Raising a lower bound with batches of operators: 3 electrons in 5 orbitals of NaAl⁻ at 6.00 Å

NaAl⁻, with its nuclei 6.00 Å apart along z. We keep 3 electrons in 5 localized ROHF/cc-pVDZ orbitals of the doublet, and freeze the other 22. Filled in the mean field: 1 = s(Na). Half filled: 2 = px(Al). Empty: 3 = py(Al), 4 = px(Na), 5 = pz(Al).

Let a_p and b_p remove an up and a down electron from orbital p, and E_pq = a_p†a_q + b_p†b_q. Then H = Σ h_pq E_pq + ½ Σ (pq|rs) (E_pq E_rs − δ_qr E_ps) is defined by these rounded integrals, with h_pq = h_qp and (pq|rs) = (qp|rs) = (rs|pq). Any others are set to zero. That can drop small repulsion integrals. With that and the rounding, this H is only a model of the active space. Energies are in millihartree.
h11 = −269, h22 = −296, h33 = −294, h44 = −193, h55 = −293, h15 = 14, h24 = −2
(11|11) = 170, (11|22) = 93, (11|33) = 94, (11|44) = 163, (11|55) = 105, (22|22) = 285, (22|33) = 264, (22|44) = 82, (22|55) = 257, (33|33) = 312, (33|44) = 82, (33|55) = 270, (44|44) = 171, (44|55) = 91, (55|55) = 296
(14|14) = 35, (15|15) = 13, (23|23) = 17, (25|25) = 16, (35|35) = 17, (45|45) = 2
(11|15) = 17, (11|24) = 2, (22|15) = −33, (22|24) = −7, (33|15) = −35, (33|24) = −6, (44|15) = 18, (44|24) = 2, (55|15) = −38, (55|24) = −6
(12|25) = −3, (13|35) = −3, (14|45) = 8

E₀ is the lowest energy of this finite-basis H for 3 electrons with total spin 1/2. ⟨H⟩ is linear in the moments γ_pq = ⟨E_pq⟩ and Γ(pq|rs) = ⟨E_pq E_rs⟩ − δ_qr γ_ps, the spin-free one- and two-electron reduced density matrices (RDMs). As H is real, we can take the state to be real, with γ_pq = γ_qp and Γ(pq|rs) = Γ(rs|pq) = Γ(qp|sr). Minimizing ⟨H⟩ over all values of the moments that meet a chosen set of necessary conditions is a semidefinite program, and gives a lower bound (the variational 2-RDM method, or bootstrap).

Our operators are the excitations E_pq, the triplet excitations M_pq = √6 b_p†a_q, the singlet pairs S_pq = b_q a_p + b_p a_q, the triplet pairs T_pq = √6 a_q a_p, the hole pairs S† and T†, and c_p = √2 a_p and c†. The square roots only clear fractions. Averaging a state over all directions of its spin leaves γ and Γ unchanged, so we always do so, for trial states too. Then γ and Γ determine the averages of our operators' products, through ⟨a_p†a_q⟩ = γ_pq/2, ⟨a_p†b_r†b_s a_q⟩ = [2Γ(pq|rs) + Γ(ps|rq)]/6 and ⟨a_p†a_r†a_s a_q⟩ = [Γ(pq|rs) − Γ(ps|rq)]/6, and the same with a and b exchanged.

The N-representability conditions that we impose are:
- Sum rules, two for the number of electrons and one for the total spin: Σ γ_pp = 3, Σ_r Γ(pq|rr) = 2γ_pq and Σ Γ(pq|qp) = 0.
- The square O†O has ⟨O†O⟩ ≥ 0 for every real combination O of the operators in a chosen basis, so that their moment matrix ⟨A†B⟩ is positive semidefinite. It has a block for each type of operator, and the constant 1 counts as type E. Complete blocks give the P (S, T), Q (S†, T†) and G (E, M) conditions.

For a cubic operator O, the three-body terms cancel in the anticommutator {O†, O} = O†O + OO†, which we take as its square. So ⟨{O†, O}⟩ ≥ 0 is one more condition on the same moments (Erdahl). Cubic operators in the basis get blocks of their own, with entries ⟨{A†, B}⟩. The blocks Ec and Ma hold the products E_pq c_r (spin 1/2) and M_pq a_r (spin 3/2), and if complete they give the T2 condition. Sc and Ta hold S_pq c_r (spin 1/2) and T_pq a_r (spin 3/2), and give T1. Not all are independent, as S_pq c_r + S_qr c_p + S_rp c_q = 0.

This H is small enough to diagonalize, so we do that first. To make a trial state, we take the main kets of the exact lowest state, and optimize and round their amplitudes. This trial state, which we don't normalize, gives an upper bound. In its kets, pq creates the singlet pair a_p†b_q† + a_q†b_p†, pp creates a_p†b_p†, and a lone p creates a_p†.
ψ = 100|11 2⟩ − 25|44 2⟩ − 3|25 1⟩ − 3|55 2⟩ − |11 4⟩
Its energy is U ≈ −487.300, and its correlation energy, counted from its first ket, is 9.3. The orbitals hold 1.88, 1.00, 0.00, 0.12 and 0.00 electrons. By the gap we mean U minus the lower bound, and by a gain or loss a rise or fall of the lower bound. We also use E₀ to judge our progress and decide when to stop.

We start with every linear and quadratic operator in the basis. The bound is then −490.56.

For a large molecule, one solve for each operator is too slow, so here we add batches of up to 7. A candidate is an operator or small group that would give its block a negative eigenvalue at the minimizer, and its square is that of the lowest eigenvector. In each round we shortlist up to 80 candidates, by cheap estimates that use ψ. Choices are made before rounding, and ties or very near ties are broken arbitrarily. Gains, losses and computed bounds follow from the rounded gaps, so a very small gain or loss shows as zero. Moments, matrix entries, weights and other diagnostics are each rounded from unrounded values, so they can disagree in the last digits, or show as zero when small. Numbers are computed in floating point unless they are called proved. Proved bounds are rounded outwards, and the windows between them come from the printed numbers, as do percentages. By the minimizer we mean the optimal moments, taken near their analytic centre if they aren't unique.

If a square averages to −v at the minimizer, forcing it up to zero should raise the bound by about kv²/2, where k is its stiffness. A new operator often gains more than that, since it allows other squares too. One extra solve gives the stiffness of every square: 1/k = gᵀ(∇²Φ)⁻¹g, where g is the gradient of that average with respect to the independent moments, and Φ = −μ Σ log det is the interior-point solver's barrier, summed over the blocks and scalar inequalities, at the central path's point with μ = gap/200.

Candidates can overlap, if they push the minimizer the same way. With C_ij = g_iᵀ(∇²Φ)⁻¹g_j, the overlap of two is C_ij/√(C_ii C_jj), and a batch's joint estimate is the maximum of w·v − wᵀCw/2 over weights w ≥ 0. We fill batches in several ways: by violation per operator, by estimate per operator, by whatever adds most to the joint estimate per operator, and by estimate within each of the two most promising blocks, if that gives a full batch that is new. To offset the factors √6, we divide the violations in blocks Ma and Ta by 1.5 before comparing them. We then solve again for each batch and keep the best. The gains of single candidates and pairs are shown only for comparison, and the pairs are mostly those with the lowest and highest overlaps.

Round 1. The gap is 3.26.
The candidates in any of the batches:
add | lowest eigenvector of the enlarged matrix | eigenvalue −v | eigenvector's square in ψ | k | kv²/2 | gain
E51c4, E54c1 | 0.9 E54c1 + 0.3 E51c4 | −0.080 | 0.0037 | 18 | 0.06 | 0.07
E54c1 | E54c1 | −0.017 | 0.0053 | 6.9 | <0.01 | 0.00
M11a4, M14a5, M51a4 | 0.9 M51a4 − 0.3 M11a4 + 0.07 M14a5 | −0.13 | 0.010 | 13 | 0.11 | 0.15
M11a4, M51a4 | 0.9 M51a4 − 0.4 M11a4 | −0.11 | 0.009 | 13 | 0.08 | 0.10
M21a5 | M21a5 | −0.057 | 0.18 | 3.9 | 0.01 | 0.00
M41a5, M51a4 | M51a4 + 0.3 M41a5 | −0.040 | 0.016 | 19 | 0.02 | 0.04
S11c4, S15c4 | 0.9 S11c4 + 0.4 S15c4 | −0.26 | 0.009 | 68 | 2.3 | 2.00
S11c5, S44c5 | S11c5 + 0.2 S44c5 | −0.063 | 0.0029 | 16 | 0.03 | 0.09
Some pairs of them:
one | other | overlap | gain from both
E51c4, E54c1 | M21a5 | 0.20 | 0.07
E54c1 | M21a5 | 0.19 | 0.01
E54c1 | M41a5, M51a4 | −0.78 | 0.07
M11a4, M51a4 | S11c5, S44c5 | −0.25 | 0.22
The batches:
filled by | candidates | sum of estimates | joint estimate | gain
most violated | S11c4, S15c4; E51c4, E54c1; M21a5; M11a4, M51a4 | 2.45 | 2.5 | 2.00
highest estimates | S11c4, S15c4; M11a4, M14a5, M51a4; E51c4, E54c1 | 2.47 | 2.6 | 2.09
best joint estimate | S11c4, S15c4; M41a5, M51a4; E54c1; S11c5, S44c5 | 2.35 | 2.9 | 2.07
We keep E51c4, E54c1, M11a4, M14a5, M51a4, S11c4 and S15c4.

The dual solution is a certificate: it writes ⟨H⟩ as the bound plus nonnegative terms, such as weighted squares. A term's slack is its value in ψ, so the slacks add up to the gap and show where the bound, or ψ, falls short. In a tight certificate, an operator's square can therefore have a large weight only if the operator nearly annihilates ψ. A certificate's split into squares isn't unique, so squares that we quote in different places can come from different splits.

Round 2. The gap is 1.170.
Slack in each block or other part of the certificate, leaving out any that rounds to zero: E 0.36, M 0.05, S 0.44, S† 0.03, T 0.10, Ma 0.07, Sc 0.12.
Terms with most slack, taking at most one from each block: the square of S55 − 0.31 S15 + 0.12 S11 − 0.09 S33 + … with weight 21 has 0.36; the square of E11 + E44 + 0.36 E15 − 1.82 + … with weight 55 has 0.26.
The candidates in any of the batches:
add | eigenvector | −v | in ψ | k | kv²/2 | gain
E14c5 | 0.9 E54c1 + 0.4 E51c4 − 0.07 E14c5 | −0.0085 | 0.011 | 370 | 0.013 | 0.025
E15c4, E24c4 | 0.7 E51c4 − 0.7 E54c1 − 0.2 E24c4 + 0.1 E15c4 | −0.038 | 0.064 | 38 | 0.027 | 0.029
E41c5 | 0.9 E54c1 + 0.4 E51c4 + 0.2 E41c5 | −0.0064 | 0.0079 | 520 | 0.011 | 0.018
E45c1 | 0.9 E54c1 − 0.4 E45c1 − 0.03 E51c4 | −0.022 | 0.016 | 150 | 0.036 | 0.022
M11a2 | M51a4 + 0.2 M11a2 + 0.1 M14a5 − 0.1 M11a4 | −0.0024 | 0.035 | 950 | 0.003 | 0.005
M21a4 | M21a4 | −0.023 | 0.0054 | 16 | 0.004 | 0.008
M22a4 | M51a4 − 0.1 M11a4 + 0.1 M14a5 + 0.07 M22a4 | −0.014 | 0.032 | 800 | 0.078 | 0.038
M42a4 | 0.9 M42a4 − 0.3 M51a4 + 0.07 M11a4 − 0.05 M14a5 | −0.055 | 0.0071 | 4.6 | 0.007 | 0.027
M51a2 | M51a4 + 0.1 M14a5 + 0.06 M51a2 + 0.05 M11a4 | −0.0072 | 0.040 | 670 | 0.017 | 0.017
M52a5 | 0.9 M51a4 + 0.3 M52a5 + 0.1 M14a5 − 0.1 M11a4 | −0.010 | 0.041 | 600 | 0.030 | 0.022
M54a5 | M51a4 − 0.2 M54a5 + 0.1 M14a5 − 0.08 M11a4 | −0.0083 | 0.025 | 460 | 0.016 | 0.017
S11c5, S12c4, S22c5, S44c5 | 0.8 S11c5 + 0.5 S12c4 − 0.3 S22c5 + 0.2 S44c5 | −0.075 | 0.0019 | 10 | 0.028 | 0.042
S22c4 | 0.9 S11c4 − 0.4 S22c4 + 0.2 S15c4 | −0.047 | 0.0069 | 6.4 | 0.007 | 0.022
S25c1 | 0.9 S11c4 + 0.5 S15c4 − 0.04 S25c1 | −0.00023 | 0.0088 | 18000 | <0.001 | 0.003
S33c4 | 0.9 S11c4 + 0.4 S15c4 − 0.014 S33c4 | −0.0015 | 0.010 | 3900 | 0.004 | 0.011
S44c2 | 0.9 S11c4 + 0.5 S15c4 + 0.017 S44c2 | −0.0011 | 0.010 | 1100 | 0.001 | 0.004
S55c4 | S11c4 + 0.1 S15c4 + 0.1 S55c4 | −0.068 | 0.037 | 120 | 0.28 | 0.517
Some pairs of them:
one | other | overlap | gain from both
E14c5 | E41c5 | 0.98 | 0.026
E15c4, E24c4 | M54a5 | −0.65 | 0.089
E15c4, E24c4 | S33c4 | 0.08 | 0.038
M51a2 | M52a5 | 0.78 | 0.030
The batches:
filled by | candidates | sum of estimates | joint estimate | gain
most violated | S55c4; S22c4; M42a4; E45c1; E15c4, E24c4; M21a4 | 0.361 | 0.33 | 0.558
highest estimates | S55c4; M22a4; E45c1; M52a5; M51a2; M54a5; E14c5 | 0.470 | 0.40 | 0.586
best joint estimate | S55c4; M22a4; E41c5; S22c4; S25c1; M42a4; S44c2 | 0.384 | 0.44 | 0.575
block Sc only | S55c4; S22c4; S11c5, S12c4, S22c5, S44c5; S33c4 | 0.319 | 0.33 | 0.558
block Ma only | M22a4; M52a5; M51a2; M54a5; M42a4; M21a4; M11a2 | 0.155 | 0.090 | 0.165
We keep E14c5, E45c1, M22a4, M51a2, M52a5, M54a5 and S55c4.

Round 3. The gap is 0.584.
Slack by part: E 0.31, M 0.05, S 0.07, T 0.03, Ec 0.03, Ma 0.06, Sc 0.03.
Terms with most slack: the square of E44 + 0.99 E11 + 0.4 E15 − 1.81 + … with weight 50 has 0.27; the square of M51a4 − 0.19 M54a5 + 0.07 M22a4 + 0.07 M52a5 + … with weight 5.9 has 0.06.
The candidates in any of the batches:
add | eigenvector | −v | in ψ | k | kv²/2 | gain
E15c4 | 0.9 E45c1 − 0.2 E14c5 − 0.2 E15c4 − 0.07 E54c1 + … | −0.014 | 0.0020 | 75 | 0.007 | 0.008
E24c2 | 0.9 E54c1 − 0.3 E45c1 − 0.3 E51c4 + 0.06 E24c2 + … | −0.0067 | 0.012 | 970 | 0.022 | 0.019
E24c4 | 0.7 E51c4 − 0.6 E54c1 + 0.3 E45c1 − 0.1 E24c4 + … | −0.022 | 0.028 | 160 | 0.039 | 0.052
E41c5 | 0.9 E41c5 + 0.2 E14c5 + 0.2 E54c1 − 0.09 E45c1 + … | −0.0094 | 0.0029 | 60 | 0.003 | 0.003
E51c2 | 0.7 E51c4 − 0.6 E54c1 + 0.3 E45c1 + 0.05 E51c2 + … | −0.0036 | 0.011 | 520 | 0.003 | 0.010
E52c1 | 0.8 E54c1 − 0.5 E51c4 − 0.3 E45c1 + 0.04 E52c1 + … | −0.0035 | 0.010 | 980 | 0.006 | 0.011
E54c5 | 0.8 E54c1 − 0.4 E51c4 − 0.3 E45c1 + 0.2 E54c5 + … | −0.0040 | 0.0082 | 1100 | 0.009 | 0.012
M12a5 | M51a4 − 0.2 M54a5 + 0.08 M52a5 + 0.007 M12a5 + … | −0.00011 | 0.010 | 8900 | <0.001 | 0.001
M42a4 | M42a4 − 0.1 M52a5 − 0.08 M51a4 + 0.08 M11a4 + … | −0.044 | 0.0035 | 3.7 | 0.004 | 0.008
S11c5, S12c4, S44c5 | 0.8 S11c5 + 0.5 S12c4 + 0.2 S44c5 | −0.060 | 0.0018 | 18 | 0.032 | 0.030
S11c5, S22c5, S44c5 | 0.8 S11c5 − 0.5 S22c5 + 0.2 S44c5 | −0.10 | 0.001 | 2.1 | 0.011 | 0.020
S12c5 | 0.9 S11c4 + 0.4 S15c4 + 0.1 S12c5 + 0.05 S55c4 | −0.0019 | 0.0047 | 6400 | 0.012 | 0.020
S15c2 | 0.9 S11c4 + 0.4 S15c4 − 0.09 S15c2 + 0.05 S55c4 | −0.0010 | 0.0036 | 9500 | 0.005 | 0.010
S22c4 | 0.7 S11c4 − 0.7 S22c4 + 0.05 S15c4 + 0.04 S55c4 | −0.11 | 0.003 | 1.5 | 0.009 | 0.016
S44c2 | 0.9 S11c4 + 0.4 S15c4 + 0.05 S55c4 + 0.03 S44c2 | −0.0044 | 0.0073 | 200 | 0.002 | 0.007
Some pairs of them:
one | other | overlap | gain from both
E15c4 | E41c5 | 0.97 | 0.009
E15c4 | E51c2 | −0.19 | 0.017
M42a4 | S15c2 | −0.31 | 0.023
S11c5, S22c5, S44c5 | S22c4 | 0.92 | 0.022
The batches:
filled by | candidates | sum of estimates | joint estimate | gain
most violated | S22c4; S11c5, S22c5, S44c5; M42a4; E24c4; E15c4 | 0.070 | 0.074 | 0.095
highest estimates | E24c4; E24c2; S12c5; S11c5, S12c4, S44c5; E54c5 | 0.114 | 0.082 | 0.122
best joint estimate | E24c4; E15c4; S44c2; M42a4; S22c4; E24c2; M12a5 | 0.083 | 0.094 | 0.127
block Ec only | E24c4; E24c2; E54c5; E15c4; E52c1; E51c2; E41c5 | 0.089 | 0.062 | 0.121
block Sc only | S12c5; S11c5, S12c4, S44c5; S22c4; S15c2; S44c2 | 0.060 | 0.053 | 0.076
We keep E15c4, E24c2, E24c4, M12a5, M42a4, S22c4 and S44c2.

Round 4. The gap is 0.457.
The candidates in any of the batches:
add | eigenvector | −v | in ψ | k | kv²/2 | gain
E11c1, E14c4, E44c1, E55c1 | 0.7 E44c1 − 0.6 E55c1 − 0.4 E14c4 − 0.08 E11c1 | −0.025 | 0.0041 | 120 | 0.038 | 0.039
E51c2 | 0.8 E51c4 − 0.6 E54c1 + 0.2 E45c1 + 0.05 E51c2 + … | −0.0039 | 0.021 | 1600 | 0.012 | 0.014
E52c1 | 0.8 E54c1 − 0.6 E51c4 − 0.3 E45c1 + 0.05 E52c1 + … | −0.0037 | 0.019 | 1900 | 0.013 | 0.013
E54c5 | 0.8 E54c1 − 0.5 E51c4 − 0.3 E45c1 + 0.2 E54c5 + … | −0.0027 | 0.016 | 3000 | 0.011 | 0.011
M11a2 | 0.6 M42a4 + 0.5 M11a2 + 0.5 M11a4 + 0.2 M51a4 + … | −0.0075 | 0.0073 | 19 | 0.001 | 0.004
M21a4 | M21a4 | −0.0087 | 0.0054 | 28 | 0.001 | 0.003
M41a5 | 0.7 M42a4 + 0.6 M41a5 + 0.3 M11a4 + 0.2 M51a4 + … | −0.012 | 0.0053 | 23 | 0.002 | 0.011
S11c2 | S11c4 + 0.09 S15c4 + 0.06 S22c4 + 0.04 S11c2 + … | −0.0034 | 0.0069 | 940 | 0.005 | 0.020
S12c5 | 0.9 S11c4 + 0.4 S15c4 + 0.06 S12c5 + 0.04 S55c4 + … | −0.00060 | 0.0018 | 15000 | 0.003 | 0.006
S14c2, S44c1, S55c1 | 0.8 S44c1 − 0.5 S14c2 − 0.2 S55c1 | −0.030 | 0.011 | 47 | 0.021 | 0.024
S24c1, S44c1, S55c1 | 0.9 S44c1 + 0.3 S24c1 − 0.2 S55c1 | −0.021 | 0.014 | 130 | 0.029 | 0.032
S25c1 | 0.9 S11c4 + 0.4 S15c4 − 0.05 S25c1 + 0.04 S55c4 + … | −0.00026 | 0.0014 | 25000 | 0.001 | 0.003
S33c4 | 0.9 S11c4 + 0.4 S15c4 + 0.05 S55c4 − 0.009 S33c4 + … | −0.00060 | 0.0020 | 9500 | 0.002 | 0.005
Some pairs of them:
one | other | overlap | gain from both
E11c1, E14c4, E44c1, E55c1 | E54c5 | −0.27 | 0.046
E51c2 | E52c1 | 0.86 | 0.018
E54c5 | S11c2 | 0.17 | 0.029
M11a2 | S14c2, S44c1, S55c1 | 0.78 | 0.024
The batches:
filled by | candidates | sum of estimates | joint estimate | gain
most violated | S14c2, S44c1, S55c1; M41a5; M21a4; M11a2; E51c2 | 0.037 | 0.028 | 0.050
highest estimates | E52c1; E51c2; E54c5; S24c1, S44c1, S55c1; S11c2 | 0.070 | 0.051 | 0.075
best joint estimate | E52c1; E11c1, E14c4, E44c1, E55c1; E54c5; S11c2 | 0.067 | 0.073 | 0.073
block Ec only | E52c1; E51c2; E54c5; E11c1, E14c4, E44c1, E55c1 | 0.074 | 0.070 | 0.059
block Sc only | S24c1, S44c1, S55c1; S11c2; S12c5; S33c4; S25c1 | 0.040 | 0.040 | 0.065
We keep E51c2, E52c1, E54c5, S11c2, S24c1, S44c1 and S55c1.

Round 5. The gap is 0.382.
Terms with most slack: the square of E11 + 0.99 E44 + 0.44 E15 − 1.81 + … with weight 39 has 0.17; the square of E54c1 − 0.75 E51c4 − 0.68 E45c1 + 0.24 E54c5 + … with weight 1.8 has 0.05; the square of M51a4 − 0.23 M54a5 + 0.23 M42a4 + 0.07 M22a4 + … with weight 6.9 has 0.05.
The candidates in any of the batches:
add | eigenvector | −v | in ψ | k | kv²/2 | gain
E11c1, E14c4, E44c1, E55c1 | 0.7 E44c1 − 0.6 E55c1 − 0.4 E14c4 − 0.08 E11c1 | −0.024 | 0.0041 | 98 | 0.028 | 0.027
E21c1 | 0.8 E51c4 − 0.6 E54c1 + 0.2 E45c1 − 0.07 E21c1 + … | −0.0033 | 0.019 | 770 | 0.004 | 0.009
E41c1, E44c4, E55c4 | 0.7 E44c4 + 0.6 E51c4 − 0.3 E55c4 − 0.2 E45c1 + … | −0.0082 | 0.0074 | 670 | 0.023 | 0.037
M21a4 | M21a4 | −0.0071 | 0.0054 | 19 | <0.001 | 0.002
M41a5 | 0.8 M41a5 − 0.5 M52a5 − 0.2 M14a5 + 0.2 M42a4 + … | −0.023 | 0.0053 | 15 | 0.004 | 0.017
S11c5, S44c5 | 0.8 S11c5 − 0.5 S24c1 + 0.2 S44c5 − 0.1 S44c1 + … | −0.050 | 0.0023 | 12 | 0.015 | 0.021
S12c4 | 0.8 S44c1 + 0.4 S24c1 + 0.4 S12c4 − 0.2 S55c1 | −0.0060 | 0.0070 | 86 | 0.002 | 0.003
S14c2 | 0.9 S44c1 − 0.5 S14c2 − 0.2 S55c1 + 0.05 S24c1 | −0.0076 | 0.0082 | 49 | 0.001 | 0.003
S14c5 | 0.9 S11c4 + 0.3 S15c4 − 0.1 S14c5 + 0.04 S55c4 + … | −0.00028 | 0.00055 | 10000 | <0.001 | 0.001
S33c4 | 0.9 S11c4 + 0.3 S15c4 + 0.04 S55c4 − 0.008 S33c4 + … | −0.00049 | 0.0010 | 12000 | 0.001 | 0.003
S45c1 | 0.9 S11c4 + 0.4 S15c4 + 0.1 S45c1 + 0.04 S55c4 + … | −0.00026 | 0.00052 | 13000 | <0.001 | 0.001
S45c2 | 0.9 S44c1 + 0.3 S24c1 − 0.2 S55c1 − 0.015 S45c2 | −0.00040 | 0.010 | 4200 | <0.001 | 0.001
Some pairs of them:
one | other | overlap | gain from both
E11c1, E14c4, E44c1, E55c1 | S33c4 | −0.02 | 0.031
M21a4 | S45c1 | −0.21 | 0.004
S12c4 | S14c2 | 1.00 | 0.003
S14c5 | S45c1 | 1.00 | 0.001
The batches:
filled by | candidates | sum of estimates | joint estimate | gain
most violated | S11c5, S44c5; M41a5; S14c2; S12c4; M21a4; E21c1 | 0.026 | 0.017 | 0.032
highest estimates | E41c1, E44c4, E55c4; S11c5, S44c5; E21c1; M41a5 | 0.046 | 0.028 | 0.049
best joint estimate | E41c1, E44c4, E55c4; E21c1; S12c4; S33c4; S45c2 | 0.030 | 0.030 | 0.052
block Ec only | E41c1, E44c4, E55c4; E11c1, E14c4, E44c1, E55c1 | 0.051 | 0.029 | 0.038
block Sc only | S11c5, S44c5; S12c4; S14c2; S33c4; S45c1; S14c5 | 0.019 | 0.019 | 0.029
We keep E21c1, E41c1, E44c4, E55c4, S12c4, S33c4 and S45c2. To see why E44c4 and E41c1 go together, note that E44c4|44 2⟩ = E41c1|11 2⟩. These kets have amplitudes −25 and 100 in ψ, so they cancel in E44c4 + 0.25 E41c1. Its square averages to 0.0074 in ψ, against 0.12 for E44c4 alone. The new certificate has E41c1 in the square of E51c4 + 0.67 E44c4 + 0.55 E54c1 + 0.16 E41c1 + …, with weight 6.6.

Round 6. The gap is 0.330.
The candidates in any of the batches:
add | eigenvector | −v | in ψ | k | kv²/2 | gain
E11c4 | 0.8 E54c1 − 0.4 E44c4 − 0.4 E51c4 + 0.021 E11c4 + … | −0.0018 | 0.0069 | 3500 | 0.006 | 0.007
E14c1 | 0.8 E54c1 − 0.4 E44c4 − 0.4 E51c4 − 0.04 E14c1 + … | −0.0019 | 0.0067 | 3600 | 0.006 | 0.008
E21c4, E24c1, E25c4 | 0.9 E21c4 + 0.4 E24c1 − 0.07 E25c4 | −0.0031 | 0.0058 | 29 | <0.001 | 0.001
E22c4 | 0.8 E54c1 − 0.4 E44c4 − 0.4 E51c4 + 0.04 E22c4 + … | −0.0019 | 0.0069 | 3500 | 0.006 | 0.008
E25c1 | 0.7 E51c4 + 0.5 E44c4 + 0.4 E54c1 + 0.04 E25c1 + … | −0.00019 | 0.0036 | 22000 | <0.001 | 0.001
E45c5 | 0.7 E51c4 + 0.6 E44c4 − 0.3 E55c4 − 0.1 E45c5 + … | −0.00074 | 0.0065 | 15000 | 0.004 | 0.006
E52c5 | 0.8 E54c1 − 0.5 E51c4 − 0.2 E44c4 + 0.09 E52c5 + … | −0.00037 | 0.012 | 5700 | <0.001 | 0.001
E55c2 | 0.8 E54c1 − 0.5 E51c4 − 0.3 E44c4 − 0.1 E55c2 + … | −0.00053 | 0.013 | 5200 | 0.001 | 0.002
M21a4 | M21a4 | −0.0070 | 0.0054 | 25 | 0.001 | 0.003
M21a4, M41a4 | M21a4 − 0.3 M41a4 | −0.011 | 0.0050 | 25 | 0.002 | 0.006
M41a5 | 0.9 M42a4 − 0.3 M51a4 − 0.3 M41a5 + 0.07 M52a5 + … | −0.0023 | 0.00068 | 27 | <0.001 | 0.002
S11c5, S44c5 | 0.6 S44c1 + 0.5 S24c1 − 0.5 S11c5 + 0.2 S12c4 + … | −0.0048 | 0.0054 | 35 | <0.001 | 0.002
S44c5 | 0.9 S44c1 + 0.3 S24c1 − 0.2 S55c1 − 0.007 S44c5 + … | −0.00036 | 0.0092 | 3000 | <0.001 | 0.001
Some pairs of them:
one | other | overlap | gain from both
E11c4 | E14c1 | 1.00 | 0.009
E21c4, E24c1, E25c4 | M21a4 | −0.78 | 0.006
E25c1 | E52c5 | 0.12 | 0.002
E52c5 | E55c2 | 0.96 | 0.002
The batches:
filled by | candidates | sum of estimates | joint estimate | gain
most violated | M21a4; S11c5, S44c5; E22c4; E14c1; E11c4; M41a5 | 0.019 | 0.008 | 0.018
highest estimates | E14c1; E22c4; E11c4; E45c5; M21a4, M41a4; E55c2 | 0.025 | 0.012 | 0.026
best joint estimate | E14c1; E45c5; S44c5; M21a4; E21c4, E24c1, E25c4 | 0.011 | 0.015 | 0.023
block Ec only | E14c1; E22c4; E11c4; E45c5; E55c2; E25c1; E52c5 | 0.023 | 0.010 | 0.021
We keep E11c4, E14c1, E22c4, E45c5, E55c2, M21a4 and M41a4.

Round 7. The gap is 0.304.
The candidates in any of the batches:
add | eigenvector | −v | in ψ | k | kv²/2 | gain
E11c2, E12c1 | 0.7 E12c1 + 0.4 E11c2 + 0.2 E51c4 + 0.2 E22c4 + … | −0.0032 | 0.0079 | 47 | <0.001 | 0.002
E21c4, E24c1, E25c4 | E21c4 + 0.2 E24c1 − 0.09 E25c4 | −0.017 | 0.0078 | 22 | 0.003 | 0.004
E21c4, E25c4 | E21c4 − 0.1 E25c4 | −0.015 | 0.010 | 18 | 0.002 | 0.002
E25c5 | 0.7 E51c4 + 0.6 E54c1 + 0.4 E44c4 − 0.003 E25c5 + … | −0.000010 | 0.0018 | 33000 | <0.001 | 0.000
E33c4 | 0.6 E44c4 + 0.6 E51c4 − 0.4 E33c4 − 0.3 E55c4 + … | −0.0023 | 0.0036 | 4900 | 0.013 | 0.029
E34c3 | 0.7 E44c4 + 0.5 E51c4 + 0.3 E34c3 − 0.3 E55c4 + … | −0.0022 | 0.0033 | 1300 | 0.003 | 0.010
M21a2 | M21a4 − 0.3 M41a4 + 0.017 M21a2 | −0.00084 | 0.0049 | 280 | <0.001 | 0.000
M21a5 | M51a4 − 0.2 M11a4 − 0.2 M54a5 − 0.03 M21a5 + … | −0.00015 | 0.0032 | 13000 | <0.001 | 0.000
M24a5 | M21a4 − 0.3 M41a4 − 0.021 M24a5 | −0.0011 | 0.0028 | 270 | <0.001 | 0.000
M31a3 | 0.7 M21a4 − 0.6 M31a3 − 0.4 M41a4 | −0.0037 | 0.0026 | 98 | 0.001 | 0.001
M31a4 | M31a4 | −0.0091 | 0.00028 | 140 | 0.006 | 0.008
M32a3 | 0.9 M42a4 + 0.5 M32a3 + 0.04 M11a4 + … | −0.0078 | 0.00018 | 13 | <0.001 | 0.001
M41a5 | 0.8 M42a4 − 0.5 M51a4 − 0.2 M41a5 + 0.1 M11a4 + … | −0.00086 | 0.00058 | 33 | <0.001 | 0.001
S14c5 | 0.9 S11c4 + 0.3 S15c4 + 0.04 S55c4 + 0.02 S14c5 + … | −0.0000064 | 0.00054 | 100000 | <0.001 | 0.000
S24c5 | S12c4 + 0.2 S24c1 − 0.2 S44c1 + 0.09 S24c5 + … | −0.010 | 0.0080 | 25 | 0.001 | 0.002
S25c4 | S12c4 + 0.2 S24c1 − 0.2 S44c1 − 0.09 S25c4 + … | −0.010 | 0.0082 | 24 | 0.001 | 0.002
Some pairs of them:
one | other | overlap | gain from both
E21c4, E24c1, E25c4 | S24c5 | 0.99 | 0.004
E34c3 | S24c5 | 0.18 | 0.011
M21a2 | M31a4 | −0.70 | 0.011
S24c5 | S25c4 | 1.00 | 0.002
The batches:
filled by | candidates | sum of estimates | joint estimate | gain
most violated | S25c4; S24c5; E21c4, E25c4; M31a4; M32a3; M31a3 | 0.011 | 0.006 | 0.009
highest estimates | E33c4; M31a4; E34c3; S24c5; S25c4; E21c4, E25c4 | 0.026 | 0.017 | 0.033
best joint estimate | E33c4; M31a3; E25c5; M31a4; M21a2; S14c5; E34c3 | 0.023 | 0.027 | 0.040
block Ec only | E33c4; E34c3; E21c4, E24c1, E25c4; E11c2, E12c1 | 0.019 | 0.018 | 0.034
block Ma only | M31a4; M31a3; M32a3; M24a5; M21a5; M21a2; M41a5 | 0.007 | 0.014 | 0.018
We keep E25c5, E33c4, E34c3, M21a2, M31a3, M31a4 and S14c5.

With 49 operators added, the bound is −487.564 and the gap is 0.264. We stop here, because none of the batches that we try next would close even a twentieth of the gap.

To judge what completing one block would gain, we can add up kv²/2 over the negative eigenvectors that it would have at the last minimizer:
block | lowest eigenvalue | Σ kv²/2 | gain
Ec | −0.016 | 0.021 | 0.111
Ma | −0.0023 | 0.004 | 0.009
Sc | −0.015 | 0.001 | 0.003
Ta | 0.013 | 0 | 0.000
Completing every cubic block would leave a gap of 0.148.

The sum-of-squares certificate for the conditions that we chose, rounded to rational numbers and verified in exact arithmetic, proves E₀ ≥ −487.564. These are some of its main squares:
weight | operator | slack
33 | S44 + 0.25 S11 + 0.16 S15 + 0.11 S55 + … | 0.003
32 | E44 + E11 + 0.44 E55 − 1.9 + … | 0.081
15 | S11c4 + 0.3 S15c4 + 0.07 S14c5 + 0.04 S55c4 + … | 0.009
13 | E51c4 + 0.79 E44c4 + 0.69 E54c1 − 0.53 E33c4 + … | 0.047
7.4 | M51a4 − 0.18 M54a5 − 0.13 M11a4 + 0.07 M52a5 + … | 0.021
5.0 | E54c1 − 0.75 E44c4 + 0.5 E55c4 + 0.36 E33c4 + … | 0.028
Note that (S11c4)†|55 2⟩ = (S55c4)†|11 2⟩. These kets have amplitudes −3 and 100 in ψ, so they cancel in the adjoint of S11c4 + 0.03 S55c4. Its square averages to 0.00038 in ψ, against 0.0071 for S11c4 alone.
Since M51a4 takes an electron from the nearly empty px(Na), and its adjoint takes an electron from the nearly empty pz(Al), both nearly annihilate ψ, and its square averages to only 0.0079 there.
Since E54c1 takes an electron from the nearly empty px(Na), and its adjoint takes an electron from the nearly empty pz(Al), both nearly annihilate ψ, and its square averages to only 0.0053 there.

With the trial state, we have proved −487.564 ≤ E₀ ≤ −487.299, a window of 0.265, or 2.8% of ψ's correlation energy. Our earlier diagonalization gave E₀ ≈ −487.354, so the lower bound is off by 0.210 and the upper by 0.055.